The mixture A₂B₂C in a one-dimensional trap, with contact forces

Two bosons A of mass 3, two bosons B of mass 1 and one particle C of mass 2 move in ℝ, each with p²/2m + ½mx² (ħ = ω = 1). A pair at distance r has V = δ(r) for AA, V = −0.5δ(r) for AB, V = −1.5δ(r) for AC, V = δ(r) for BB and V = 0.5δ(r) for BC. E is the ground-state energy.

Bounds, including those on the pairs' levels, are rounded outwards (lower ones down, upper ones up). The gap and percentages come from the printed numbers.

The total mass is 6 + 2 + 2 = 10. Post's identity makes H − 1/2 a sum of pair terms ½wp² + ½kr² + V, with k = mm′/10 and w = (m + m′)²/(10mm′). For gδ(r) the lowest level is η√(wk), where 2Γ(¾ − η/2)/Γ(¼ − η/2) = −γ and γ = g/(w³k)^¼.
pair | number | k | w | √(wk) | γ | η | level ≥
AA | 1 | 9/10 | 2/5 | 0.60000 | 2.04124 | 1.08947 | 0.6536
AB | 4 | 3/10 | 8/15 | 0.4000 | −1.0825 | −0.4422 | −0.1769
AC | 2 | 3/5 | 5/12 | 0.5000 | −3.28634 | −5.3772 | −2.6886
BB | 1 | 1/10 | 2/5 | 0.2000 | 3.536 | 1.2268 | 0.2453
BC | 2 | 1/5 | 9/20 | 0.30000 | 1.36083 | 0.97666 | 0.2929
So E ≥ 0.5 + 0.6536 − 4 × 0.1769 − 2 × 2.6886 + 0.2453 + 2 × 0.2929 = −4.1001.

The internal kinetic energy of A₂ and B₂ can be reshared, since any normalized mix of pᵢ − P/N, pⱼ − P′/N′ and two species' relative momentum is conjugate to r, with P and P′ their total momenta. A share s from N bosons of total mass M gives like pairs w = 4s/M, and n unlike pairs √w = Σ√(s(N − 1)²/Mn) + √((M + M′)²/10MM′n). A gives 0.094 (was 3/5) to AA, 0.054 (was 1/5) to AB and 0.852 (was 1/5) to AC; B gives 0.83 (was 3/5) to AB, 0.123 (was 1/5) to BB and 0.047 (was 1/5) to BC (60 ms to optimize).
pair | w, rounded down | √(wk) | γ | η | level ≥
AA | 0.094 × 2/3 ≥ 0.062666 | 0.2375 | 8.197 | 1.3698 | 0.3253
AB | [√(0.054 × 1/24) + √(0.83 × 1/8) + √(2/15)]² ≥ 0.53976 | 0.4024 | −1.07285 | −0.4302 | −0.1732
AC | [√(0.852 × 1/12) + √(4/15)]² ≥ 0.61286 | 0.6064 | −2.46055 | −2.9875 | −1.8117
BB | 0.123 × 2 ≥ 0.24600 | 0.1568 | 5.091 | 1.2993 | 0.2037
BC | [√(0.047 × 1/4) + √(1/5)]² ≥ 0.30870 | 0.2485 | 1.8053 | 1.0557 | 0.2623
Now E ≥ 0.5 + 0.3253 − 4 × 0.1732 − 2 × 1.8117 + 0.2037 + 2 × 0.2623 = −2.7626.

From above take exp(−½Σar²), with a = 0.51 for AA, 0.42 for AB, 3 for AC, −0.054 for BB and 0.15 for BC. A pair has ⟨r²⟩ = (1/2)R and ⟨δ⟩ = 1/√(πR), where R is its resistance in a network of conductances a. Modes within A have stiffness 2 × 0.51 + 2 × 0.42 + 1 × 3 = 4.86 and within B have stiffness 2 × 0.42 − 2 × 0.054 + 1 × 0.15 = 0.882. Energies are rounded up.
pair | R | (1/4)a(1/m + 1/m′) | (1/4)kR | ⟨V⟩ | all such pairs
AA | 2/4.86 ≈ 0.41152 | 0.0850 | 0.0926 | 0.8795 | 1.0571
AB | (1/2)/4.86 + (1/2)/0.882 + 1/1.9657 ≈ 1.1785 | 0.1400 | 0.0884 | −0.2598 | −0.1256
AC | (1/2)/4.86 + 1/6.25455 ≈ 0.26276 | 0.6250 | 0.0395 | −1.6509 | −1.9728
BB | 2/0.882 ≈ 2.268 | −0.0270 | 0.0567 | 0.3747 | 0.4044
BC | (1/2)/0.882 + 1/1.613 ≈ 1.187 | 0.0563 | 0.0594 | 0.2590 | 0.7494
With the centre of mass, E ≤ 0.6125.

So −2.7626 ≤ E ≤ 0.6125. The gap 3.3751 is 55% of the trial state's Σ|⟨V⟩| = 6.11, and resharing closed 28% of Post's. Gaussians of the unrounded widths overshoot the reshared levels by totals of 0.6849 for AA, 0.4652 for AB, 1.5668 for AC, 0.2548 for BB and 0.2422 for BC, leaving 0.1612 for the trial state's extra kinetic energy and rounding. Attraction wins, as E is below the free 2.5. Without the trap this state has internal energy −0.588 or less, so some of the atoms bind by themselves.

Changing only AB gives:
V for AB | A's share to AB | Post | reshared | upper
0.5δ(r) | 0.007 | −1.931 | −0.513 | 2.366
−0.25δ(r) | 0.018 | −3.200 | −1.831 | 1.107
−δ(r) | 0.217 | −7.063 | −5.424 | −0.566